Bounds along a uniform stretch of NLi⁸⁺

Two electrons move in the continuum around fixed nuclei: N and Li are a distance R apart. In atomic units Ĥ = h₁ + h₂ + 1/r₁₂ + 21/R, with h = −∇²/2 − 7/r_N − 3/r_Li, and the last term of Ĥ is the Coulomb energy among the centres. The point group is C∞v, of whose rotations about the z axis only multiples of 45° are used to sort the states. Enclose the lowest singlet and triplet at R = 0.4, 0.6 and 1.25, and the two-electron levels between those sizes.

Bounds are rounded outwards (lower ones down, upper ones up), with a²L rounded down and the tangents' coefficients up. Gaps come from the printed numbers.

Certified lower bounds on the lowest few levels of h are:

R | 1σ | 2σ | 1π | 3σ
0.4 | −32.260 | −14.991 | −11.005 | −9.737
0.6 | −29.590 | −14.397 | −10.141 | −9.023
1.25 | −26.929 | −10.680 | −8.421 | −7.901

The electrons' repulsion is positive, so filling those levels gives a lower bound, called bare. Bazley's bound restores part of the repulsion, by the Cauchy–Schwarz inequality 1/r₁₂ ≥ (Q r₁₂ Q)⁻¹ on a set Q of orbital pairs. Correlated Gaussians give the upper bound. If that lies below Bazley's bound ρ on the next level of the same symmetry (or a later one, if several are treated together), their residual, weighted by the inverse kinetic energy, gives a third lower bound (Temple and Lehmann). The lowest singlet has no node and so is totally symmetric, while for other spins the lower bounds are taken over every symmetry and Gaussians are tried in the likeliest. The leading configurations' weights are uncertified. These first tables omit the Coulomb energy among the centres, and give in brackets the gap to the upper bound as a share of the trial function's mean electron repulsion W.

R | lowest singlet found | W | bare | Bazley | ρ | best enclosure
0.4 | ¹Σ⁺ (1σ)² over 99% | 4.045 | −64.520 | −60.590 (6.6%) | −44.74 | [−60.3224188, −60.3224003] (0.00046%)
0.6 | ¹Σ⁺ (1σ)² 99% | 4.016 | −59.180 | −55.294 (7.5%) | −42.02 | [−54.9928851, −54.9928135] (0.0018%)
1.25 | ¹Σ⁺ (1σ)² over 99% | 4.061 | −53.858 | −49.969 (9.3%) | −36.54 | [−49.5908731, −49.5908583] (0.00036%)

R | lowest triplet found | W | bare | Bazley | ρ | best enclosure
0.4 | ³Σ⁺ 1σ 2σ over 99% | 1.946 | −47.251 | −45.288 (1.2%) | −40.53 | [−45.265896, −45.265518] (0.019%)
0.6 | ³Σ⁺ 1σ 2σ over 99% | 1.638 | −43.987 | −42.332 (1.4%) | −37.19 | [−42.309925, −42.309721] (0.012%)
1.25 | ³Σ⁺ 1σ 2σ 98% | 0.985 | −37.609 | −36.584 (3.8%) | −33.57 | [−36.546497, −36.546250] (0.025%)

R | triplet − singlet with Bazley's bounds | with the best
0.4 | [15.0344003, 15.324482] | [15.0565043, 15.0569008]
0.6 | [12.6608135, 12.984279] | [12.6828885, 12.6831641]
1.25 | [13.0068583, 13.422750] | [13.0443613, 13.0446231]

Scaling lengths by R turns R²Ĥ into a kinetic energy plus R times a fixed potential, so for the total energy R²E is concave. At each size a, adding the centres' unrounded energy gives totals L ≤ E ≤ U. Chords of a²L bound R²E from below, and the trial function, of kinetic energy T, gives the tangent a²T + a(U − T)R from above. U is raised by 0.0001, which covers the rounding of T for R ≥ a/2.

a | singlet [L, U] | T | a²L | tangent | halfway to the next size
0.4 | [−7.8225, −7.8223] | 44.8589 | −1.2516 | 7.1775 − 21.0724R | E(0.5) ∈ [−16.9, −13.4]
0.6 | [−19.9929, −19.9927] | 44.2578 | −7.1975 | 15.9329 − 38.5503R | E(0.925) ∈ [−35, −23]
1.25 | [−32.7909, −32.7907] | 44.7507 | −51.2358 | 69.9230 − 96.9267R | —

a | triplet [L, U] | T | a²L | tangent | halfway to the next size
0.4 | [7.2341, 7.2346] | 38.3770 | 1.1574 | 6.1404 − 12.4569R | E(0.5) ∈ [−3.0, −0.4]
0.6 | [−7.3100, −7.3096] | 34.5644 | −2.6316 | 12.4432 − 25.1244R | E(0.925) ∈ [−19.6, −12.7]
1.25 | [−19.7465, −19.7461] | 29.3065 | −30.8540 | 45.7915 − 61.3157R | —